8 repelling beads joined by 10 springs

Classical beads a to h move in a plane. Each of the springs ab, af, ag, bc, bd, de, dh, ef, eg, fg has the energy r²/2, and each of the 28 pairs of beads adds 1/r, r being their distance. Springs can cross. Enclose the lowest energy E₀.

Bounds are rounded outwards (lower ones down, upper ones up), the best c down, and energies in other dimensions up. Unless stated otherwise, gaps come from the printed bounds.

For any w > 0, 1/r ≥ m(w) − wr²/2 with m = (3/2)w^(1/3), and equality at w = 1/r³. Giving each pair a weight w leaves Σ m(w) plus a quadratic form in the positions, with the matrix Ω = L − L(w), where L is the springs' graph Laplacian and L(w) that of the weights. So Ω ⪰ 0 proves E₀ ≥ Σ m(w).

Equal weights. The degrees are 3, 3, 1, 3, 3, 3, 3, 1, and det(λ − L) = λ(λ − 4)(λ³ − 8λ² + 17λ − 8)². Its lowest nonzero root, 0.6571, must cover the eigenvalue 8w of L(w), so w = 0.08213 (rounded down) and E₀ ≥ 18.25.

Paths. There are 10, 11, 7 pairs at graph distances D = 1, 2, 3. Try w = c/D³. By Cauchy–Schwarz a pair's r² is at most D times the sum of r² along a shortest path, so it loads each spring there by c/D², shared equally among such paths. The loads, divided by c, are
ab bd de: 1 + 4/4 + 3/9 = 2.3333
bc dh: 1 + 2/4 + 4/9 = 1.9444
af ag ef eg: 1 + (3/2)/4 + 1/9 = 1.4861
fg: 1
Loads up to 1 keep Ω ⪰ 0, so c ≈ 0.4286. The unrounded c gives m ≈ 1.1309, 0.5655, 0.3770 and E₀ ≥ 20.16. Testing Ω directly allows c = 0.5467, for 21.87.

Free weights. E is convex in the Gram matrix of the beads, so its minimum in 7 dimensions is easy to find, and its unrounded distances give the best w, here rounded down.
pairs | D | r | w | m | r in 2D
ab de | 1 | 1.401 | 0.363 | 1.0700 | 1.39
af ag ef eg | 1 | 1.156 | 0.647 | 1.2974 | 0.96–1.43
bc dh | 1 | 1.256 | 0.504 | 1.1937 | 1.25
bd | 1 | 1.429 | 0.342 | 1.0490 | 1.40
fg | 1 | 0.930 | 1.24 | 1.6115 | 0.81
ac eh | 2 | 2.415 | 0.0709 | 0.6208 | 2.42
ad be | 2 | 2.048 | 0.116 | 0.7315 | 1.97
ae | 2 | 1.560 | 0.263 | 0.9610 | 1.41
bf bg df dg | 2 | 2.281 | 0.0842 | 0.6574 | 2.32–2.55
bh cd | 2 | 2.497 | 0.0642 | 0.6006 | 2.47
ah ce | 3 | 3.304 | 0.0277 | 0.4539 | 3.23
cf cg fh gh | 3 | 3.425 | 0.0248 | 0.4374 | 3.38–3.74
ch | 3 | 3.258 | 0.0289 | 0.4603 | 3.23
Ω has the diagonal 0.865, 1.442, 0.255, 1.442, 0.865, 0.248, 0.248, 0.255, and exact elimination finds only the positive pivots 0.865, 0.974, 0.05, 0.176, 0.07, 0.004, 0.0009. So E₀ ≥ 22.99. Weights of 14 digits (<0.01 s) give 23.00, and with the best of 150 descents in 2D,
23.00 ≤ E₀ ≤ 23.32.

Relative to the upper bound, the gap is 22% with equal weights, 14% with paths, 6.2% with the best c and 1.4% with free weights. The relaxed optimum spans 3 dimensions (numerically), with Σx² = 10.8, 7.54, 0.432 along its principal axes. The trial has Σx² = 11.9, 7.51. Of the gap, from unrounded values, 6.8% is the quadratic form Ω, and the tangents lose 93.2%, led by the rows of af (71.1%), fg (10.0%) and bf (5.5%). The best energies found in 1D (27.87) and in 3D (23.01) obey the same bound.